Bounds on the charge gap of a C₁₂H₁₂ non-Kekulé diradical with one square in the Hubbard model

The molecule is C₁₂H₁₂, with the SMILES [CH2]C(=C)C=C([CH2])C=CC1=CC=C1. Its 12 carbons, numbered in that order, have one π orbital each, and the 12 bonds are 1–2–3, 4–5–6, 7–8–9–10–11–12, 2–4, 5–7 and 9–12. The Hamiltonian is H = −t Σ hᵢⱼ + U Σ nᵢ↑nᵢ↓, where hᵢⱼ = Σσ (c†ᵢσ cⱼσ + h.c.) hops along a bond. Here t = 1 and U = 4, so energies are in units of t.

E(N) is the lowest energy of this finite lattice model with N π electrons and any spin. We bound Δ = E(13) + E(11) − 2E(12), the model's ionization energy less its electron affinity.

Bounds are rounded outwards (lower ones down, upper ones up). Differences and percentages come from the printed numbers.

The Hückel levels are ±2.2164, ±2, ±1.5121, ±0.8952 and 0 (four times), so 12 free electrons leave an open shell, with four in the four orbitals at 0. The graph is bipartite, so particle–hole symmetry gives E(13) = E(11) + 4.

energy | N = 11 | N = 12 | N = 13 | second difference
free electrons | −13.2474 | −13.2474 | −13.2474 | 0.0000
least interaction energy | 0 | 0 | 4 | 4
best determinant found (upper bounds) | −6.270 | −5.436 | −2.270 | 2.332
Lanczos vector (upper bounds) | −7.442 | −6.372 | −3.442 | 1.860

The Lanczos vectors have spins 1/2, 1 and 1/2. To prove Δ > 0, lower bounds on E(11) and E(13) must add up to more than 2×(−6.372) = −12.744. For each N we minimize ⟨H⟩ over moments for which ⟨A†B⟩ is a positive semidefinite matrix and ⟨A†(Σnᵢ − N)⟩ = 0, averaging over the four permutations of the atoms that preserve H, and verify the dual solution in interval arithmetic. For N = 11 and 13 every multiplet has a member with total Sᶻ = ½, so that is fixed too. Rung 0 draws A and B from 1, cᵢσ, nᵢ, nᵢ↑nᵢ↓, cᵢ↑cᵢ↓ and the spins Sᵢ, and each later rung adds a family, all together with adjoints, spin-rotated images and i ↔ j.

rung | added | most moments | seconds | E(11) ≥ | E(12) ≥ | E(13) ≥ | Δ ≥ | Δ ≤
0 | – | 635 | 1.2 | −13.248 | −13.248 | −9.248 | −9.752 | 15.612
1 | nᵢ↓cᵢ↑ on the 12 atoms | 913 | 1.8 | −9.033 | −7.646 | −5.033 | −1.322 | 4.408
2 | Sᶻᵢcⱼ↑ + S⁻ᵢcⱼ↓ on the 12 bonds | 1839 | 11 | −8.249 | −6.868 | −4.249 | 0.246 | 2.852
3 | Sᶻᵢcₖ↑ + S⁻ᵢcₖ↓ on the 13 pairs i, k two bonds apart | 3542 | 52 | −7.918 | −6.577 | −3.918 | 0.908 | 2.270

Rung 2 is the first to prove Δ > 0. By the last, 12 electrons are favoured over both 11 and 13 for every chemical potential between −6.372 + 7.918 = 1.546 and −3.918 + 6.372 = 2.454. Rung 3 shows that the determinants' 2.332 is too high. The last brackets on the three energies are 0.476, 0.205 and 0.476 wide, which makes that on Δ 1.362 wide, or 73% of the trial states' |Δ|.

Rung 2 gives these bounds when it is told less about the sector.

rung 2 with | E(11) ≥ | E(12) ≥ | E(13) ≥ | Δ ≥ | Δ ≤
no condition on Sᶻ | −8.271 | −6.868 | −4.271 | 0.202 | 2.852
only ⟨Σnᵢ⟩ = N | −8.271 | −6.868 | −4.271 | 0.202 | 2.852

These are some of the last rung's uncertified moments, with the symmetry-averaged trial states' in brackets.

moment | N = 11 | N = 12 | N = 13
⟨n₁⟩ | 0.938 (0.932) | 1.000 (1.000) | 1.062 (1.068)
⟨n₂⟩ | 0.907 (0.890) | 1.000 (1.000) | 1.093 (1.110)
⟨n₄⟩ | 0.891 (0.758) | 1.000 (1.000) | 1.109 (1.242)
⟨n₅⟩ | 0.889 (0.834) | 1.000 (1.000) | 1.111 (1.165)
⟨n₆⟩ | 0.928 (0.852) | 1.000 (1.000) | 1.072 (1.148)
⟨n₇⟩ | 0.893 (0.936) | 1.000 (1.000) | 1.107 (1.064)
⟨n₈⟩ | 0.891 (0.937) | 1.000 (1.000) | 1.109 (1.063)
Σ⟨nᵢ↑nᵢ↓⟩ | 0.752 (0.834) | 1.018 (1.021) | 1.752 (1.834)

For other values of U rung 2 gives:

U | E(11) | E(12) | E(13) | Δ ≥ | trial Δ | Δ ≤
1 | [−11.482, −11.267] | [−11.075, −10.935] | [−10.482, −10.267] | −0.094 | 0.336 | 0.616
2 | [−10.117, −9.666] | [−9.323, −9.039] | [−8.117, −7.666] | −0.156 | 0.746 | 1.314
8 | [−6.311, −5.290] | [−4.265, −3.762] | [1.689, 2.710] | 2.902 | 4.944 | 5.950
16 | [−4.864, −3.798] | [−2.317, −1.993] | [11.136, 12.202] | 10.258 | 12.390 | 13.038